Torsional levels of N-ethylformamide

Let φ be the C–C–N–C dihedral angle of N-ethylformamide (SMILES CCNC=O), with the dihedral O–C–N–C near 0°. In cm⁻¹, on 2π-periodic functions,

H = −(d/dφ)F(d/dφ) + V, F = 1.17 + 0.12 cos φ + 0.17 cos 2φ + 0.06 cos 3φ + 0.04 cos 4φ,
V = 449 + 544 cos φ + 484 cos 2φ + 210 cos 3φ + 38 cos 4φ.

V was fitted to MP2/def2-TZVP energies along a relaxed scan (rms error 2 cm⁻¹), and F to the inverse reduced moment of inertia; the rounded numbers define H. Let E₀ < E₁ < … be the levels whose states are even in φ. Bound the ground level E₀ and the spacings above it, and find what they prove about the shape of N-ethylformamide. All claims are about this model, not about experiment.

Bounds, including derived ones, the tabulated min U and any figure marked "at least" or "at most", are rounded outwards (lower ones down, upper ones up). Percentages come from the printed numbers.

Between 0° and 180°, V peaks at 0° (1725.0) and 180° (217.0). The well at 87° has V = 0.413 and V″ = 1627.94, so its harmonic quantum is √(2·1.03663·1627.94) = 58.096 and its harmonic ground level 29.461.

For any S(φ), Barta's inequality with exp S gives E₀ ≥ min U, where U = V − (FS′)′ − FS′². A cosine series S makes U a polynomial in cos φ, whose minimum is checked by Sturm's theorem.

S = 1.05 cos φ − 5.42 cos 2φ gives U ≈ 381.18 + 552.60 cos φ + 455.04 cos 2φ + 196.13 cos 3φ + 100.51 cos 4φ + 1.28 cos 5φ + 3.36 cos 6φ + 1.53 cos 7φ + 1.18 cos 8φ, with the minima 22.54 at 85° and 22.59 at 126°.

S = −3.277 cos φ − 6.34 cos 2φ − 1.433 cos 3φ gives a U with the minima 28.091 at 81° and 28.093 at 96°.

S = −2.96343 cos φ − 8.1728 cos 2φ − 1.3318 cos 3φ − 0.44025 cos 4φ gives a U with the minima 28.6161 at 79°, 28.6154 at 94° and 28.6168 at 119°.

cosines in S | best min U found | distance to the upper bound 28.666675, relative to the zero-point energy 28.3 | time
1 | 0.4 | 99.9% | 80 ms
2 | 22.5 | 22% | 100 ms
3 | 28.09 | 2.0% | 200 ms
4 | 28.615 | 0.18% | 300 ms
6 | 28.6653 | 0.0049% | 400 ms
8 | 28.66645 | 0.00080% | 800 ms

Excited levels need another argument. Keep cos mφ for m ≤ M. Within the omitted waves H ≥ 1.03m², and only the first 4 of them couple back, so a finite matrix bounds every level from below. That floor passes E₁ only from m ≈ √(82.00/1.03) = 8.9. The upper ends are Ritz values, and the results after this table use M = 30.

M | E₀ | E₁ | time
6 | [−195, 38] | [−1, 124] | 7 ms
12 | [−82, 29] | [28, 85] | 10 ms
18 | [28.657, 28.669] | [81.70, 82.02] | 20 ms
24 | [28.666673, 28.666675] | [82.002734, 82.002763] | 20 ms
30 | [28.666674, 28.666675] | [82.002746, 82.002747] | 20 ms

In this table Barta's bound with 4 cosines is passed at M = 18. The lowest harmonic level, 29.461, is too high by at least 0.79.

With E₁ in [82.002746, 82.002747], the spacing E₁ − E₀ is 53.336 to 53.337. The same truncation works in the other sector, where the bounds are subtracted before rounding. Among sin mφ, the lowest level is at most 3×10⁻⁹ above E₀. E₀ is about 188.3 below the lowest peak, at 180°.

Gaps and ratios use the printed bounds unless stated. Intermediate decimals and uncertified values are each rounded from full precision.